Frustrating spins 2 on a centred tetrahedron

All 5 sites have spin s = 2. H = Σ J Sᵢ·Sⱼ over 10 bonds:
J = 2 on 1–2, 1–3, 1–4
J = 1 on 1–5
J = x on 2–3, 2–4, 2–5, 3–4, 3–5, 4–5
As x rises from 0, bound the first point x* at which the ground state's total spin changes.

Bounds are rounded outwards (lower ones down, upper ones up), and the intercepts and slopes of the states' lines are rounded up. Percentages come from the printed bounds.

Write H = A + xB. For x ≤ 0, Lieb–Mattis applies to the sublattices {1} and {2,3,4,5}, of spins 2 and 4×2 = 8, so S = 6. Let E be the lowest energy with S = 6, and F that of the other 10 sectors. Certified diagonalization (<0.1 s) gives, at x = 0:
S | multiplets | energy ≥ | slope ⟨B⟩ ≤
2 | 65 | −24.001 | −1.999
3 | 70 | −25.583 | 2.792
4 | 64 | −27.441 | 8.748
5 | 51 | −29.495 | 15.792
6 | 35 | −31.694 | 23.883
7 | 20 | −19.569 | 23.816
8 | 10 | −5.595 | 23.812
9 | 4 | 10.254 | 23.873
The 3 sectors left out have energy ≥ −20.001.

Split B into solvable pieces, with S(…) summing spins:
  0.5 S(2,3,4,5)² ≥ 0
Subtract the squares' s(s+1) terms, 2×6 = 12. So B ≥ −12. By Weyl, F ≥ −29.495 − 12x while E's state at x = 0 gives E ≤ −31.693 + 23.883x, so x* ≥ 2.198/35.883 ≥ 0.0612.

E and F are concave, so they lie above their chords and below their states' lines ⟨A⟩ + x⟨B⟩. The spin holds while one of E's lines is under F's chords, and has changed once one of F's lines is under E's chords. A coarse scan first finds the spin changed at x = 0.5, so start there.
x = 0.5: E ≥ −19.779 with line −31.655 + 23.755x, and F ≥ −25.001 (S = 2) with line −23.999 − 1.999x.
  −31.693 + 23.883x minus F's chord is −2.198 at 0 and 5.2495 at 0.5, so x* ≥ 0.5×2.198/7.4475 ≥ 0.14.
  S = 5's line from x = 0, −29.494 + 15.792x, minus E's chord is 2.2 at 0 and −1.819 at 0.5, so x* ≤ 0.5×2.2/4.019 ≤ 0.28.
x = 0.2: E ≥ −26.921 with line −31.689 + 23.847x, and F ≥ −26.343 (S = 5) with line −29.488 + 15.732x.
  [0, 0.2] is safe: at worst, at 0.2, −26.919 < −26.343.
  −31.689 + 23.847x minus F's chord is −0.5766 at 0.2 and 5.2355 at 0.5, so x* ≥ 0.2 + 0.3×0.5766/5.8121 ≥ 0.229.
  −29.488 + 15.732x minus E's chord is 0.5794 at 0.2 and −1.843 at 0.5, so x* ≤ 0.2 + 0.3×0.5794/2.4224 ≤ 0.272.
x = 0.3: E ≥ −24.537 with line −31.683 + 23.823x, and F ≥ −24.832 (S = 4) with line −27.421 + 8.636x.
  −31.683 + 23.823x minus F's chord is −0.5754 at 0.2 and 0.2959 at 0.3, so x* ≥ 0.2 + 0.1×0.5754/0.8713 ≥ 0.2660.
  −29.488 + 15.732x minus E's chord is 0.5794 at 0.2 and −0.2314 at 0.3, so x* ≤ 0.2 + 0.1×0.5794/0.8108 ≤ 0.2715.
x = 0.27: E ≥ −25.2515 with line −31.6856 + 23.8307x, and F ≥ −25.2419 (S = 5) with line −29.4819 + 15.7042x.
  [0.2, 0.27] is safe: at worst, at 0.27, −25.251 < −25.242.
  −31.6856 + 23.8307x minus F's chord is −0.009411 at 0.27 and 0.29561 at 0.3, so x* ≥ 0.27 + 0.03×0.009411/0.305021 ≥ 0.2709.
  −29.4819 + 15.7042x minus E's chord is 0.009734 at 0.27 and −0.23364 at 0.3, so x* ≤ 0.27 + 0.03×0.009734/0.243374 ≤ 0.2712.

So 0.2709 ≤ x* ≤ 0.2712. The width is 0.11% of the lower end, and Weyl's bound reached 23% of that end. To first order in x, S = 5 would cross at (−29.495 + 31.694)/(23.883 − 15.792) ≈ 0.272. Classical spins start to cant near 0.286. Further diagonalization finds a ground state with S = 5 at x = 0.272; S = 2 at x = 0.5; S = 1 or 2 (tied to rounding) at x = 1; S = 0 at x = 1.5, 2 and 3; S = 1 at x = 5; S = 2 at x = 10.